Six-state clock model on the trellis lattice, with J₁, J₂, J₂′ and J₄

The infinite trellis lattice has sites (0,0), (0,1), repeated with periods (2,0) and (1,2), with metric R² = x² + 3y². Each site has an angle φ that is a multiple of 60°, and H = Σ 2J cos(φᵢ − φⱼ), counting each pair once, with couplings labelled by symmetry class.

class | R² | example | pairs per site
1 | 3 | (0,0) to (0,1) | 1/2
2 | 4 | (1,−1) to (0,0) | 1
2′ | 4 | (0,0) to (2,0) | 1
4 | 12 | (3,−1) to (0,0) | 1

Bound the ground-state energy per site, E₀, for (J₁, J₂, J₂′, J₄) = (8, −6, 5, −6), (−8, −5, −3, 3), (−8, −5, 1, 6) and (5, 2, 1, −1).

With spatial averages C = ⟨2cos(φᵢ − φⱼ)⟩, the energy per site is E = (1/2)J₁C₁ + J₂C₂ + J₂′C₂′ + J₄C₄. An inequality that holds in every state of a small cluster can be averaged over all the cluster's symmetry images. That makes it a linear constraint on these moments in any configuration, periodic or not. Below, a, b, c, … are the values on a cluster's sites, in order, and brackets give the classes of their pairs. Each step adds a constraint that the last optimum violates, and minimizes E again. The steps were picked from a wider search, with the final certificate known.

For (8, −6, 5, −6), E = 4C₁ − 6C₂ + 5C₂′ − 6C₄. Term by term, E ≥ −42 at the moments (C₁, C₂, C₂′, C₄) = (−2, 2, −2, 2).
On the triangle a (1,−1), b (−2,0), c (0,0) [ac in class 2; bc in 2′; ab in 4], with [ab] for 2cos(a − b), −2[ab] − [ac] + [bc] ≥ −4 in all 6³ states, so L₁ = 4 − C₂ + C₂′ − 2C₄ ≥ 0. It was −4 at the last optimum; now linear programming gives E ≥ −30 at (−2, 2, −2, 0).
On the equilateral triangle a (1,−1), b (0,0), c (2,0) [ab, ac in 2; bc in 2′], −[ab] − [ac] + 2[bc] ≥ −4 in all 6³ states, so L₂ = 2 − C₂ + C₂′ ≥ 0. It was −2; now E ≥ −26 at (−2, 2, 0, 1).
On the sites of L₂, −3[ab] − 3[ac] + 2[bc] ≥ −8 in all 6³ states, so L₃ = 4 − 3C₂ + C₂′ ≥ 0. It was −2; now E ≥ −25 at (−2, 1, −1, 1).
On the rhombus a (−1,−1), b (1,−1), c (0,0), d (2,0) [ac, bc, bd in 2; ab, cd in 2′; ad in 4], 3[ab] − 3[ac] − 4[ad] − 2[bc] − 3[bd] + 3[cd] ≥ −12 in all 6⁴ states, so L₄ = 6 − 4C₂ + 3C₂′ − 2C₄ ≥ 0. It was −3; now E ≥ −22 at (−2, 2, 2, 2).
The certificate is E + 22 = 2L₁ + L₄ + 4(2 + C₁), in which no term is negative. From above, a search of periodic cells suggests φ = 180° where x + y ≡ 0 mod 2; otherwise φ = 0° (4-site cell). Per cell 2cos(φᵢ − φⱼ) sums to −4 over 2, 8 over 4, 8 over 4 and 8 over 4 pairs, which matches the optimum, so E₀ = −22.
Relative to the ordering energy (a uniformly random configuration’s energy minus this one’s), 22, the gap went 91%, 36%, 18%, 14%, 0, and dropping one constraint reopens it to 9.1% (L₁) or 14% (L₄). For general couplings the multipliers are 3J₂ + 4J₂′ on L₁, −J₂ − J₂′ on L₄, J₁/2 on (2 + C₁) and −4J₂ − 6J₂′ − J₄ on (2 − C₄). Varying J₄ alone, the proof holds for J₄ ≤ −6.

For (−8, −5, −3, 3), E = −4C₁ − 5C₂ − 3C₂′ + 3C₄. With L₁ to L₄, E ≥ −30 at (2, 2, 2, −2).
On the sites of L₁, [ab] − 2[ac] − [bc] ≥ −4 in all 6³ states, so L₅ = 4 − 2C₂ − C₂′ + C₄ ≥ 0. It was −4; now E ≥ −20 at (2, 0, 2, −2).
On the sites of L₁, [ab] − [ac] − 2[bc] ≥ −4 in all 6³ states, so L₆ = 4 − C₂ − 2C₂′ + C₄ ≥ 0. It was −2; now E ≥ −58/3 at (2, 2/3, 2/3, −2).
On the sites of L₁, 2[ab] − [ac] − [bc] ≥ −4 in all 6³ states, so L₇ = 4 − C₂ − C₂′ + 2C₄ ≥ 0. It was −4/3; now E ≥ −19 at (2, 1, 1, −1).
On the sites of L₄, −3[ab] − 3[ac] + 4[ad] + 2[bc] − 3[bd] − 3[cd] ≥ −12 in all 6⁴ states, so L₈ = 6 − 2C₂ − 3C₂′ + 2C₄ ≥ 0. It was −1; now E ≥ −94/5 at (2, 6/5, 2/5, −6/5).
On a (−1,−1), b (1,−1), c (−2,0), d (0,0), e (2,0), add these lines, whose means follow the arrows:
  −6([ad] + [bd]) − 8([ac] + [be]) → −28C₂
  −11([cd] + [de]) − 16[ab] → −38C₂′
  15([ae] + [bc]) → 30C₄
Over 6⁵ states the least sum is −80, so L₉ = 40 − 14C₂ − 19C₂′ + 15C₄ ≥ 0. It was −12/5; now E ≥ −131/7 at (2, 9/7, 1/7, −9/7).
On a cluster of 5 sites, optimized weights (not listed), checked on all 6⁵ states, give L₁₀ = 94 − 29C₂ − 31C₂′ + 45C₄ ≥ 0. It was −39/7; now E ≥ −56/3 at (2, 4/3, 1/3, −1).
The certificate is E + 56/3 = (13/6)L₅ + (7/234)L₉ + (1/117)L₁₀ + 4(2 − C₁). Take φ = 300° where x ≡ 0 mod 9; φ = 180° for 3; φ = 60° for 6; φ = 240° for 1, 2; φ = 120° for 4, 5; otherwise φ = 0° (18-site cell). Per cell 2cos(φᵢ − φⱼ) sums to 18 over 9, 24 over 18, 6 over 18 and −18 over 18 pairs, which matches the optimum, so E₀ = −56/3.
Relative to the ordering energy, 56/3, the gap went 61%, 7.1%, 3.6%, 1.8%, 0.71%, 0.26%, 0, and dropping one constraint reopens it to 1.3% (L₅), 0.28% (L₉) or 0.26% (L₁₀). As C₄ = −1 − (1/4)L₅ − (11/156)L₉ + (2/39)L₁₀, any configuration within ε of E₀ has −1 − (33/14)ε ≤ C₄ ≤ −1 + 6ε.

For (−8, −5, 1, 6), E = −4C₁ − 5C₂ + C₂′ + 6C₄. With L₁ to L₁₀, E ≥ −26 at (2, 1, −1, −2).
The certificate is E + 26 = (3/2)L₃ + (1/2)L₇ + 4(2 − C₁) + 5(2 + C₄). Take φ = 300° where x ≡ 0 mod 6; φ = 240° for 1; φ = 180° for 2; φ = 120° for 3; φ = 60° for 4; otherwise φ = 0° (12-site cell). Per cell 2cos(φᵢ − φⱼ) sums to 12 over 6, 12 over 12, −12 over 12 and −24 over 12 pairs, which matches the optimum, so E₀ = −26.
Relative to the ordering energy, 26, dropping one constraint reopens the gap to 0.38% (L₇). Dropping just L₃ costs nothing. The simpler choice of φ = 240° where x ≡ 0 mod 5; φ = 180° for 4; φ = 120° for 3; otherwise φ = 0° (10-site cell) has moments (2, 2/5, −7/5, −7/5), so the certificate's nonzero terms are L₃ = 7/5, L₇ = 11/5 and 2 + C₄ = 3/5, and it lies (3/2)·(7/5) + (1/2)·(11/5) + 5·(3/5) = 31/5 above the lower bound.

For (5, 2, 1, −1), E = (5/2)C₁ + 2C₂ + C₂′ − C₄. With L₁ to L₁₀, E ≥ −13 at (−2, −2, −2, 2).
On the sites of L₂, [ab] + [ac] + 2[bc] ≥ −4 in all 6³ states, so L₁₁ = 2 + C₂ + C₂′ ≥ 0. It was −2; now E ≥ −11 at (−2, −2, 0, 2).
On the sites of L₁, −2[ab] + [ac] − [bc] ≥ −4 in all 6³ states, so L₁₂ = 4 + C₂ − C₂′ − 2C₄ ≥ 0. It was −2; now E ≥ −10 at (−2, −2, 0, 1).
The certificate is E + 10 = (3/2)L₁₁ + (1/2)L₁₂ + (5/2)(2 + C₁). Take φ = 300° where x + 3y ≡ 0 mod 6; φ = 240° for 5; φ = 180° for 4; φ = 120° for 3; φ = 60° for 2; otherwise φ = 0° (12-site cell). Per cell 2cos(φᵢ − φⱼ) sums to −12 over 6, −12 over 12, −12 over 12 and 24 over 12 pairs, and the moments are (−2, −1, −1, 2), so E₀ = −10.
Relative to the ordering energy, 10, the gap went 30%, 10%, 0, and dropping one constraint reopens it to 30% (L₁₁) or 10% (L₁₂). The simpler choice of φ = 180° where 2x + 5y ≡ 0 mod 10; φ = 0° for 5; φ = 300° for 6, 7; φ = 240° for 8, 9; φ = 120° for 1, 2; otherwise φ = 60° (10-site cell) has moments (−2, −3/5, −7/5, 7/5), so the certificate's nonzero term is L₁₂ = 2, and it lies (1/2)·2 = 1 above the lower bound.

The searches whose results were kept took 3 s.